Casimir bounds for spins 1 on a centred wheel with 11 spokes

All 12 sites have spin s = 1. H = Σ J Sᵢ·Sⱼ over 22 bonds:
J = 4 on 1–12, 2–12, 3–12, 4–12, 5–12, 6–12, 7–12, 8–12, 9–12, 10–12, 11–12
J = 1 on 1–2, 1–11, 2–3, 3–4, 4–5, 5–6, 6–7, 7–8, 8–9, 9–10, 10–11
Bound E₀, the lowest of its 531,441 energies, by splitting H into solvable pieces.

Bounds are rounded outwards (lower ones down, upper ones up). Gaps, the slack and its shares come from the printed numbers.

If H is a sum of pieces, E₀ is at least the sum of their lowest eigenvalues. S(A) sums the spins on the sites A, so S(A)² = Σ s(s+1) + 2Σ Sᵢ·Sⱼ. Two such spins of sizes a and b, coupled to c (written a ⊗ b → c), have S(A)·S(B) = [c(c+1) − a(a+1) − b(b+1)]/2. Images are under the 22 symmetries generated by (2 11)(3 10)(4 9)(5 8)(6 7) and (1 2 3 4 5 6 7 8 9 10 11).

Minimizing each bond, E₀ ≥ −11×1×(1 + 1) − 11×4×1×(1 + 1) = −110. That would need S₁₂·S(1…11) = −11×2 = −22, below its minimum −12.

A star is a site with some of its neighbours. A linear program shares the couplings among stars:
  3.5 S₁₂·S(1…11) ≥ −3.5×1×(11 + 1) = −42
  0.5 S₁·S(2,11,12) ≥ −0.5×1×(3 + 1) = −2 [11 images]
Pairs in several pieces get their full J: 2×0.5 = 1 on 1–2; 3.5 + 0.5 = 4 on 1–12 (and pairs equivalent by symmetry). So E₀ ≥ −42 − 11×2 = −64. No weights do better: ⟨Sᵢ·Sⱼ⟩ = −16/11 on 1–2, 1–11, 2–3, 3–4, 4–5, 5–6, 6–7, 7–8, 8–9, 9–10, 10–11; −12/11 on 1–12, 2–12, 3–12, 4–12, 5–12, 6–12, 7–12, 8–12, 9–12, 10–12, 11–12 obeys all such inequalities at this energy. But it makes S(1,2,12)² = 6 + 2×(−16/11 − 2×12/11) = −14/11, below its minimum 0.

Adding triangles:
  2 S₁₂·S(1…11) ≥ −2×1×(11 + 1) = −24
  0.5 S(1,2,12)² ≥ 0 [11 images]
Pairs in several pieces get their full J: 2 + 2×1 = 4 on 1–12 (and pairs equivalent by symmetry). Subtract the squares' s(s+1) terms, 16.5×2 = 33. So E₀ ≥ −24 − 33 = −57. Bicliques such as S(1,3)·S(2,12) gain nothing.

S(A)², S(B)² and S(A)·S(B) commute, so mixed pieces are solvable too, bonded or not:
  3.98 S₁₂·S(1…11) + 0.245 S(1…11)² is least at 1 ⊗ 8 → 7: 3.98×(−9) + 0.245×72 = −18.18
  −0.1 S₁·S(3,6,7,10,12) + 0.015 S(3,6,7,10,12)² is least at 1 ⊗ 3 → 4: −0.1×3 + 0.015×12 = −0.12 [11 images]
  −0.1 S(1,2)·S(3,4,5,6) + 0.055 S(1,2)² + 0.025 S(3,4,5,6)² is least at 0 ⊗ 0 → 0: −0.1×0 + 0.055×0 + 0.025×0 = 0 [22 images]
  −0.08 S(1,2,3)·S(4,5,6) + 0.03 S(1,2,3)² + 0.03 S(4,5,6)² is least at 3 ⊗ 3 → 6: −0.08×9 + 0.03×12 + 0.03×12 = 0 [11 images]
  −0.05 S₁·S₃ ≥ −0.05×1×1 = −0.05; likewise S₁·S₁₀, S₂·S₄, S₂·S₁₁, S₃·S₅, S₄·S₆, S₅·S₇, S₆·S₈, S₇·S₉, S₈·S₁₀ and S₉·S₁₁
  −0.01 S₁·S₄ ≥ −0.01×1×1 = −0.01; likewise S₁·S₉, S₂·S₅, S₂·S₁₀, S₃·S₆, S₃·S₁₁, S₄·S₇, S₅·S₈, S₆·S₉, S₇·S₁₀ and S₈·S₁₁
  −0.02 S₁·S₅ ≥ −0.02×1×1 = −0.02; likewise S₁·S₈, S₂·S₆, S₂·S₉, S₃·S₇, S₃·S₁₀, S₄·S₈, S₄·S₁₁, S₅·S₉, S₆·S₁₀ and S₇·S₁₁
  −0.01 S₁·S₆ ≥ −0.01×1×1 = −0.01; likewise S₁·S₇, S₂·S₇, S₂·S₈, S₃·S₈, S₃·S₉, S₄·S₉, S₄·S₁₀, S₅·S₁₀, S₅·S₁₁ and S₆·S₁₁
Pairs in several pieces get their full J: 0.49 + 2×0.11 + 4×0.06 + 6×0.05 + 0.03 − 0.08 − 2×0.1 = 1 on 1–2; 0.49 + 2×0.06 + 4×0.05 − 0.05 − 2×0.08 − 6×0.1 = 0 on 1–3; 0.49 + 2×0.05 + 2×0.03 − 0.01 − 3×0.08 − 4×0.1 = 0 on 1–4; 0.49 + 3×0.03 − 0.02 − 2×0.08 − 4×0.1 = 0 on 1–5; 0.49 − 0.01 − 0.08 − 4×0.1 = 0 on 1–6; 3.98 + 4×0.03 − 0.1 = 4 on 1–12 (and pairs equivalent by symmetry). Subtract the squares' s(s+1) terms, 10.12×2 = 20.24. So E₀ ≥ −18.18 − 11×0.12 − 11×0.05 − 11×0.01 − 11×0.02 − 11×0.01 − 20.24 = −40.73.

Any state's mean energy bounds E₀ from above. A collinear state with 12 down frustrates 1–2, 1–11, 2–3, 3–4, 4–5, 5–6, 6–7, 7–8, 8–9, 9–10, 10–11 and gives −11×4 + 11×1 = −33. In a coupled state Sᵢ acts as gᵢS(A) (projection theorem), with g = 1 at first. Joining A to B adds the energy K times the product S(A)·S(B), where K = Σ J gᵢgⱼ over the bonds between them:
  Align S(1…11) to 11: g = 1/11, inner bonds 11×1×1 = 11.
  S(1…11) with S₁₂, 11 ⊗ 1 → 10: product (110 − 132 − 2)/2 = −12, K = 11×4×(1/11) = 4, energy −48.
So E₀ ≤ 11 − 48 = −37, with S = 10.

method | certified E₀ | relative gap to −37.000
22 bonds | ≥ −110.000 | 197%
+ 2080 stars | ≥ −64.000 | 73%
+ 11 triangles | ≥ −57.000 | 54%
+ 11 bicliques | ≥ −57.000 | 54%
89 pieces as above | ≥ −40.730 | 10%
best mixed pieces found on pairs, ≤ 6 connected sites, stars or bicliques (<0.1 s) | ≥ −40.078 | 8.3%
SDP, ⟨O†O⟩ ≥ 0 for O linear in the spins (6 moments, <0.1 s) | ≥ −66.001 | 78%
SDP, O quadratic (132 moments, 0.1 s) | ≥ −37.518 | 1.4%
collinear | ≤ −33.000 | 11%
coupled | ≤ −37.000 | 0
matrix-product state (3 multiplets kept, S = 10, 0.7 s) | ≤ −36.9999 | <0.001%

Uncertified ⟨Sᵢ·Sⱼ⟩, averaged over images, in the matrix-product state (coupled state in brackets): 1.000 (1.000) on 1–2, −1.091 (−1.091) on 1–12. The last split's slack, −37 + 40.73 = 3.73, divides among its pieces by how far their means in that state (from unrounded correlations) exceed their minima:
piece | mean | minimum | share with images
3.98 S₁₂·S(1…11) + 0.245 S(1…11)² | −15.42 | −18.18 | 74%
−0.1 S(1,2)·S(3,4,5,6) + 0.055 S(1,2)² + 0.025 S(3,4,5,6)² | 0.030 | 0 | 18%
−0.1 S₁·S(3,6,7,10,12) + 0.015 S(3,6,7,10,12)² | −0.092 | −0.12 | 8%
−0.08 S(1,2,3)·S(4,5,6) + 0.03 S(1,2,3)² + 0.03 S(4,5,6)² | 0 | 0 | 0%
−0.05 S₁·S₃ | −0.05 | −0.05 | 0%
−0.01 S₁·S₄ | −0.01 | −0.01 | 0%
−0.02 S₁·S₅ | −0.02 | −0.02 | 0%
−0.01 S₁·S₆ | −0.01 | −0.01 | 0%